H in a magnetic field of 2 and in a cavity of radius 4, m = −1: a lower bound from the local energy, built term by term

An electron moves at distance r from a charge 1 fixed at the origin, and at distance ρ from the z axis. A magnetic field of strength 2 is parallel to z. In the symmetric gauge, and with spin left out, it adds 2²/8 times the squared distance from the axis, and 2/2 times the angular momentum about it. A hard wall confines it to r ≤ 4. E is the lowest level with angular momentum −1 about the z axis. In atomic units
  H = −∇²/2 + V, with V = −1/r − 1 + ρ²/2.
A large variational calculation gives E ≈ 0.40868 (computed). The task is to prove a lower bound without a basis set.

The configurations are 0 ≤ ρ ≤ r ≤ 4. The lowest state is unique and has no nodes beyond those that its symmetry forces, so it is χ times a function of r and ρ, where χ = x − iy. As ∇²χ = 0, ∇²(χf) = χΔf, where Δf = ∇²f + 2∇χ·∇f/χ. Then
  |∇r|² = 1, |∇ρ|² = 1, ∇r·∇ρ = ρ/r, Δr = 4/r, Δρ = 3/ρ.

The local energy of φ = χ exp(−S) is
  W = Hφ/φ = V + ΔS/2 − |∇S|²/2.
For any state ψ of this form, integration by parts gives ⟨ψ|H − W|ψ⟩ = ∫|∇ψ − ψ∇φ/φ|²/2 ≥ 0, so E ≥ inf W (Barta's inequality). Here S must be finite inside the region. It may have cusps, but no kink across a surface, which would add a delta function to W. W is concave in the coefficients of S, so optimizing them is a convex problem with one constraint for each configuration, and only a few constraints are active. Adding a multiple of f to S changes W at the rate Δf/2 − ∇S·∇f. It can raise the best bound by at most its coefficient times the sum of these rates, weighted by the active constraints' Lagrange multipliers. Limits are for ε → 0⁺. Where W diverges, the constraint is that its leading coefficient is not negative, and the rates are those of that coefficient. The rates use the printed coefficients. Multipliers and optimized values are only computed. The multipliers add up to 1, apart from those where W diverges, and negligible ones are left out. “Proved” means that W ≥ the bound, with its denominators cleared, was verified rigorously for all configurations by Bernstein subdivision. Proved bounds are rounded down, and the gaps and their percentages come from the bounds and E as printed.

Start with S = αr + β ln(16 − r²), for which
  W = (2α − 1)/r − 1 + ρ²/2 − 5β/(16 − r²) − 2βr²/(16 − r²)² − (α − 2βr/(16 − r²))²/2.
With β = −1 and α = 0.5, E ≥ −0.88 is proved, which leaves a gap of 1.3 to the computed E.
At the optimum, the active constraints are:
  (1) r = 2.2, ρ = 0 (along the axis): multiplier 1
  (2) r = 4 − ε, ρ = 0 (at the wall, along the axis): ε²W → −β²/2 − β/2, multiplier 0.34
Constraint (1) lies on ρ = 0, where
  W = (2α − 1)/r − 1 − 5β/(16 − r²) − 2βr²/(16 − r²)² − (α − 2βr/(16 − r²))²/2.

Each new term comes from a scan of simple ones, with constants sized from the variational wave function. Every candidate in turn is added, with all the coefficients roughly optimized, and one is picked by how much of the gap it closes, with a penalty for a long Δf. The other candidates shown are sampled afterwards, favouring those that gain, but leaving out any that beat it or nearly tie. Pairs of the candidates shown are tried too, though some may be skipped. A pair is kept only if it looks clearly better than those tried that include the term picked and have no tiny coefficient. The search also tries dropping a term that it added earlier, or changing any constant in it. These tries are reported only when they are adopted.

Round 1. About 70 candidates are tried for a term γf, including these:
  f = rρ²/(5 + r), Δf = 8r/(5 + r) + 8ρ²/(r(5 + r)) − 10ρ²/(5 + r)² + 2rρ²/(5 + r)³.
  f = ln(5 + r), Δf = 4/(r(5 + r)) − 1/(5 + r)².
  f = rρ²/(3 + r²), Δf = 8r/(3 + r²) + 8ρ²/(r(3 + r²)) − 22rρ²/(3 + r²)² + 8r³ρ²/(3 + r²)³.
  f = ln(2 + r), Δf = 4/(r(2 + r)) − 1/(2 + r)².
  f = rρ²/(0.5 + r), Δf = 8r/(0.5 + r) + 8ρ²/(r(0.5 + r)) − 10ρ²/(0.5 + r)² + 2rρ²/(0.5 + r)³.
With all the coefficients optimized again:
  f | rates at (1), (2) | weighted sum | best γ | bound
  rρ²/(5 + r) | 1.2, 0 | 1.2 | 0.75 | −0.16
  ln(5 + r) | −0.0076, 0 | −0.0076 | no gain (meaning under about 1% of what is left to gain)
  rρ²/(3 + r²) | 1.1, 0 | 1.1 | 1.1 | 0.20
  ln(2 + r) | −0.025, 0 | −0.025 | no gain
  rρ²/(0.5 + r) | 3.3, 0 | 3.3 | 0.42 | 0.32
Keep rρ²/(0.5 + r), so that S = αr + β ln(16 − r²) + γrρ²/(0.5 + r).
With γ = 0.42, β = −0.14 and α = 0.72, E ≥ 0.321 is proved, which leaves a gap of 0.088.
At the optimum, the active constraints are:
  (1) r = 1.26, ρ = 0 (along the axis): multiplier 0.572
  (2) r = 1.9, ρ = 1.9 (perpendicular to the axis): multiplier 0.42
  (3) r = 3.7, ρ = 3.7 (perpendicular to the axis): multiplier 0.008
Constraint (2) lies on r = ρ, where
  W = (2α − 1)/ρ − 1 + ρ²/2 + 8γρ/(0.5 + ρ) − 5γρ²/(0.5 + ρ)² + γρ³/(0.5 + ρ)³ − 5β/(16 − ρ²) − 2βρ²/(16 − ρ²)² − (α + 3γρ²/(0.5 + ρ) − γρ³/(0.5 + ρ)² − 2βρ/(16 − ρ²))²/2.

Round 2. About 70 candidates are tried for a term δf, including these:
  f = ρ², Δf = 8.
  f = ρ⁴/(2 + r)⁴, Δf = 24ρ²/(2 + r)⁴ − 48ρ⁴/(r(2 + r)⁵) + 20ρ⁴/(2 + r)⁶.
  f = ρ⁴/(r³(5 + r)), Δf = 24ρ²/(r³(5 + r)) − 24ρ⁴/(r⁵(5 + r)) − 6ρ⁴/(r⁴(5 + r)²) + 2ρ⁴/(r³(5 + r)³).
  f = ρ²/(3 + ρ), Δf = 8/(3 + ρ) − 7ρ/(3 + ρ)² + 2ρ²/(3 + ρ)³.
  f = ρ³/(2 + r), Δf = 15ρ/(2 + r) − 10ρ³/(r(2 + r)²) + 2ρ³/(2 + r)³.
With all the coefficients optimized again:
  f | rates at (1), (2), (3) | weighted sum | best δ | bound
  ρ² | 4, −4.2, −26 | 0.32 | 0.12 | 0.347
  ρ⁴/(2 + r)⁴ | 0, −0.089, −0.27 | −0.040 | −1.3 | 0.359
  ρ⁴/(r³(5 + r)) | 0, −0.28, −0.30 | −0.12 | −0.11 | 0.336
  ρ²/(3 + ρ) | 1.3, −0.78, −2.9 | 0.39 | 0.20 | 0.358
  ρ³/(2 + r) | 0, −2.4, −20 | −1.2 | −0.077 | 0.363
Keep ρ³/(2 + r), so that S = αr + β ln(16 − r²) + γrρ²/(0.5 + r) + δρ³/(2 + r).
With δ = −0.08, γ = 0.48, β = −0.2 and α = 0.648, E ≥ 0.362 is proved, which leaves a gap of 0.047.
At the optimum, the active constraints are:
  (1) r = 1.59, ρ = 1.33 (at 57° to the axis): multiplier 0.78
  (2) r = 0.74, ρ = 0.22 (at 17° to the axis): multiplier 0.14
  (3) r = 1.65, ρ = 1.65 (perpendicular to the axis): multiplier 0.07
  (4) r = 3.7, ρ = 3.7 (perpendicular to the axis): multiplier 0.01

Round 3. About 70 candidates are tried for a term ηf, including these:
  f = ρ²/r, Δf = 8/r − 6ρ²/r³.
  f = ρ²/(0.5 + ρ), Δf = 8/(0.5 + ρ) − 7ρ/(0.5 + ρ)² + 2ρ²/(0.5 + ρ)³.
  f = ρ⁶, Δf = 48ρ⁴.
  f = r³, Δf = 18r.
  f = ρ⁴/(0.5 + r)², Δf = 24ρ²/(0.5 + r)² − 24ρ⁴/(r(0.5 + r)³) + 6ρ⁴/(0.5 + r)⁴.
  f = r²/(3 + r²), Δf = 6(15 + r²)/(3 + r²)³.
With all the coefficients optimized again:
  f | rates at (1), (2), (3), (4) | weighted sum | best η | bound
  ρ²/r | −0.30, 4.9, −1.3, −3.9 | 0.32 | 0.015 | 0.366
  ρ²/(0.5 + ρ) | −0.33, 4.0, −0.91, −3.7 | 0.20 | 0.022 | 0.365
  ρ⁶ | 37, 0.055, 38, −13000 | −98 | −0.00011 | 0.369
  r³ | 2.8, 5.5, −0.69, −140 | 1.5 | 0.0068 | 0.372
  ρ⁴/(0.5 + r)² | 0.515, 0.354, −1.87, −23.8 | 0.082 | 0.019 | 0.364
  r²/(3 + r²) | −0.16, 0.79, −0.29, −0.31 | −0.038 | −0.28 | 0.369
Keep r³, so that S = αr + β ln(16 − r²) + γrρ²/(0.5 + r) + δρ³/(2 + r) + ηr³.
With η = 0.007, δ = −0.07, γ = 0.463, β = −0.05 and α = 0.671, E ≥ 0.371 is proved, which leaves a gap of 0.038.
At the optimum, the active constraints are:
  (1) r = 1.67, ρ = 1.37 (at 55° to the axis): multiplier 0.657
  (2) r = 0.84, ρ = 0.29 (at 20° to the axis): multiplier 0.23
  (3) r = 1.75, ρ = 1.75 (perpendicular to the axis): multiplier 0.06
  (4) r = 3.5, ρ = 2.2 (at 39° to the axis): multiplier 0.05
  (5) r = 3.7, ρ = 3.7 (perpendicular to the axis): multiplier 0.003

Round 4. About 60 candidates are tried for a term ζf, including these:
  f = ρ²/(3 + ρ).
  f = ρ²/(r(0.5 + r)), Δf = 8/(r(0.5 + r)) − 6ρ²/(r³(0.5 + r)) − 6ρ²/(r²(0.5 + r)²) + 2ρ²/(r(0.5 + r)³).
  f = ρ²/(1 + r²), Δf = 8/(1 + r²) − 18ρ²/(1 + r²)² + 8r²ρ²/(1 + r²)³.
  f = r²/(5 + r), Δf = 10/(5 + r) − 8r/(5 + r)² + 2r²/(5 + r)³.
  f = ρ⁴/(r³(0.5 + r)), Δf = 24ρ²/(r³(0.5 + r)) − 24ρ⁴/(r⁵(0.5 + r)) − 6ρ⁴/(r⁴(0.5 + r)²) + 2ρ⁴/(r³(0.5 + r)³).
  f = r²/(3 + r²).
With all the coefficients optimized again:
  f | rates at (1), (2), (3), (4), (5) | weighted sum | best ζ | bound
  ρ²/(3 + ρ) | −0.140, 1.06, −0.606, −1.02, −2.78 | 0.056 | 0.18 | 0.378
  ρ²/(r(0.5 + r)) | −0.098, 3.0, −0.38, −0.18, −0.17 | 0.59 | 0.032 | 0.381
  ρ²/(1 + r²) | −0.19, 2.0, −0.55, −0.20, −0.20 | 0.29 | 0.031 | 0.377
  r²/(5 + r) | −0.075, 0.56, −0.31, −0.97, −2.2 | 0.0058 | no gain
  ρ⁴/(r³(0.5 + r)) | 0.15, 1.1, −0.64, −0.066, −0.23 | 0.31 | 0.019 | 0.375
  r²/(3 + r²) | −0.192, 0.648, −0.329, −0.168, −0.294 | −0.0061 | no gain
Keep ρ²/(r(0.5 + r)), so that S = αr + β ln(16 − r²) + γrρ²/(0.5 + r) + δρ³/(2 + r) + ηr³ + ζρ²/(r(0.5 + r)).
With ζ = 0.03, η = 0.008, δ = −0.06, γ = 0.46, β = −0.03 and α = 0.632, E ≥ 0.38 is proved, which leaves a gap of 0.029.
At the optimum, the active constraints are:
  (1) r = 1.19, ρ = 0.88 (at 48° to the axis): multiplier 0.51
  (2) r = 1.48, ρ = 1.48 (perpendicular to the axis): multiplier 0.43
  (3) r = 3.59, ρ = 2.33 (at 40° to the axis): multiplier 0.05
  (4) r = 3.7, ρ = 3.7 (perpendicular to the axis): multiplier 0.01

Round 5. About 60 candidates are tried for a term κf, including these:
  f = r²/(5 + r).
  f = ρ²/(1 + r²).
  f = ρ⁴/(5 + r)⁴, Δf = 24ρ²/(5 + r)⁴ − 48ρ⁴/(r(5 + r)⁵) + 20ρ⁴/(5 + r)⁶.
  f = ln(10 + r²), Δf = 10/(10 + r²) − 4r²/(10 + r²)².
With all the coefficients optimized again:
  f | rates at (1), (2), (3), (4) | weighted sum | best κ | bound
  r²/(5 + r) | 0.30, −0.067, −1.1, −2.2 | 0.047 | 0.30 | 0.3934
  ρ²/(1 + r²) | 0.34, −0.60, −0.23, −0.20 | −0.098 | −0.073 | 0.3865
  ρ⁴/(5 + r)⁴ | 0.00339, −0.00115, −0.00853, −0.0706 | 0.00010 | 17 | 0.3820
  ln(10 + r²) | 0.18, −0.043, −0.53, −1.1 | 0.036 | 0.42 | 0.3942
Keep ln(10 + r²), so that S = αr + β ln(16 − r²) + γrρ²/(0.5 + r) + δρ³/(2 + r) + ηr³ + ζρ²/(r(0.5 + r)) + κ ln(10 + r²).
With κ = 0.4, ζ = 0.04, η = 0.0067, δ = −0.045, γ = 0.436, β = −0.078 and α = 0.5617, E ≥ 0.3937 is proved, which leaves a gap of 0.015.

In all, S = 0.5617r − 0.078 ln(16 − r²) + 0.436rρ²/(0.5 + r) − 0.045ρ³/(2 + r) + 0.0067r³ + 0.04ρ²/(r(0.5 + r)) + 0.4 ln(10 + r²)
gives E ≥ 0.3937. The gap is 1.2% of the first one. Optimized, all the terms give 0.3942, and leaving out one that was added earlier would give:
  without rρ²/(0.5 + r): −0.49
  without ρ³/(2 + r): 0.381
  without r³: 0.384
  without ρ²/(r(0.5 + r)): 0.372